A waveguide of width 3 with three bulges

x | 0 | 6 | 8 | 9 | 11 | 17 | 18 | 20 | 22 | 24 | 26 | 29 | 33
ceiling | 3 | 1 | 2 | 3 | 7 | 4 | 2 | 2 | −2 | −4 | −4 | −5 | −6
floor | 0 | −2 | −1 | 0 | 1 | 0 | −2 | −4 | −6 | −8 | −10 | −9 | −9

Two hard walls run straight between these heights, and level beyond them. Bound the eigenvalues λₙ of −∇² below the continuum.

Bounds are rounded outwards (lower ones down, upper ones up), and all levels with the potential V are rounded down. Gaps and percentages come from the printed numbers, and those over 300% keep two significant digits.

The continuum's edge is π²/9 = 1.096623. A cross-section of width w costs at least V = π²/w², so the lowest level of −f″ + Vf is a lower bound. Trial states f(x) times the local transverse ground state instead see W = V + (π²(a² + ab + b²)/3 + (a − b)²/4)/w², where a and b are the floor's and ceiling's slopes. So every level of −f″ + Wf is an upper bound (Born–Huang).

x | w | a, b | Ww²
0 to 6 | 3 | −1/3, −1/3 | 10π²/9 = 10.97
6 to 8 | 3 | 1/2, 1/2 | 5π²/4 = 12.34
8 to 9 | 3 | 1, 1 | 2π² = 19.74
9 to 11 | 3 to 6 | 1/2, 2 | 11π²/4 + 9/16 = 27.70
11 to 17 | 6 to 4 | −1/6, −1/2 | 121π²/108 + 1/36 = 11.09
17 to 18 | 4 | −2, −2 | 5π² = 49.35
18 to 20 | 4 to 6 | −1, 0 | 4π²/3 + 1/4 = 13.41
20 to 22 | 6 to 4 | −1, −2 | 10π²/3 + 1/4 = 33.15
22 to 24 | 4 | −1, −1 | 2π² = 19.74
24 to 26 | 4 to 6 | −1, 0 | 4π²/3 + 1/4 = 13.41
26 to 29 | 6 to 4 | 1/3, −1/3 | 28π²/27 + 1/9 = 10.35
29 to 33 | 4 to 3 | 0, −1/4 | 49π²/48 + 1/64 = 10.09

At the energy edge − κ², the solution that decays on the left starts with f′/f = κ. By Sturm, a level lies lower exactly if f has a node or ends with f′/f < −κ. In unit steps, integrate with each step's least V at κ = 0.83, and with its largest W at κ = 0.67. The integration carries unrounded values.

to x | w there | least V | f′/f | largest W | f′/f
1 | 3 | 1.097 | 0.830 | 1.218 | 0.736
2 | 3 | 1.097 | 0.830 | 1.218 | 0.751
3 | 3 | 1.097 | 0.830 | 1.218 | 0.755
4 | 3 | 1.097 | 0.830 | 1.218 | 0.755
5 | 3 | 1.097 | 0.830 | 1.218 | 0.755
6 | 3 | 1.097 | 0.830 | 1.218 | 0.755
7 | 3 | 1.097 | 0.830 | 1.371 | 0.832
8 | 3 | 1.097 | 0.830 | 1.371 | 0.847
9 | 3 | 1.097 | 0.830 | 2.193 | 1.205
10 | 9/2 | 0.487 | 0.502 | 3.078 | 1.541
11 | 6 | 0.274 | 0.237 | 1.368 | 0.944
12 | 17/3 | 0.274 | 0.078 | 0.345 | 0.296
13 | 16/3 | 0.307 | −0.024 | 0.390 | 0.010
14 | 5 | 0.347 | −0.088 | 0.443 | −0.208
15 | 14/3 | 0.395 | −0.111 | 0.509 | −0.451
16 | 13/3 | 0.453 | −0.074 | 0.590 | −0.944
17 | 4 | 0.526 | 0.042 | 0.693 | −12.9
18 | 4 | 0.617 | 0.229 | 3.084 | node
19 | 5 | 0.395 | 0.176 | 0.838 | –
20 | 6 | 0.274 | 0.030 | 0.536 | –
21 | 5 | 0.274 | −0.106 | 1.326 | –
22 | 4 | 0.395 | −0.134 | 2.072 | –
23 | 4 | 0.617 | 0.071 | 1.234 | –
24 | 4 | 0.617 | 0.250 | 1.234 | –
25 | 5 | 0.395 | 0.189 | 0.838 | –
26 | 6 | 0.274 | 0.041 | 0.536 | –
27 | 16/3 | 0.274 | −0.094 | 0.364 | –
28 | 14/3 | 0.347 | −0.173 | 0.475 | –
29 | 4 | 0.453 | −0.155 | 0.647 | –
30 | 15/4 | 0.617 | 0.048 | 0.718 | –
31 | 7/2 | 0.702 | 0.303 | 0.824 | –
32 | 13/4 | 0.806 | 0.517 | 0.955 | –
33 | 3 | 0.934 | 0.671 | 1.121 | –

The first ends above −0.83 with no node, so no level is below 0.4077. The second has a node, so λ₁ ≤ 0.6478. These and finer steps give these levels, where with V only the first is a bound:

step | levels with V | with W
1 | 0.4150, 0.4434, 0.5146, 0.7191, 0.8245, 0.9921 | 0.6333, 0.6590, 1.0303
1/4 | 0.4447, 0.4759, 0.5519, 0.7579, 0.8657, 1.0310 | 0.5962, 0.6003, 0.9787, 1.0648
1/32 | 0.4542, 0.4871, 0.5648, 0.7703, 0.8790, 1.0428 | 0.5858, 0.5869, 0.9641, 1.0443

Cutting off a lead 1.5 widths down with a Robin wall of coefficient κ leaves a tail that costs at least its threshold minus κ². So λₙ is at least the smaller of that and the cut region's n-th level, which finite elements bound by Lehmann–Goerisch. The same functions, with tails that decay at the rate κ, give upper bounds. Binding is the edge minus the upper bound.

n | κ | lower | upper | binding/edge | gap/binding
1 | 0.7379 | 0.551882 | 0.551883 | 49.7% | 0.00018%
2 | 0.727 | 0.567892 | 0.567893 | 48.2% | 0.00019%
3 | 0.4034 | 0.933786 | 0.933789 | 14.8% | 0.0018%
4 | 0.3713 | 0.958662 | 0.958690 | 12.6% | 0.020%
5 | 0.2351 | 1.04131 | 1.04133 | 5.04% | 0.036%

Neumann cuts at x = 0 and 33 leave level 6 at or above 1.174, so exactly five levels lie below the edge. Of the binding energies of the first five, in steps of 1/32, V gives 118%, 115%, 330%, 237% and 390%, and W gives 94%, 96%, 81%, 38% and nothing. The stepped V also has one spurious level.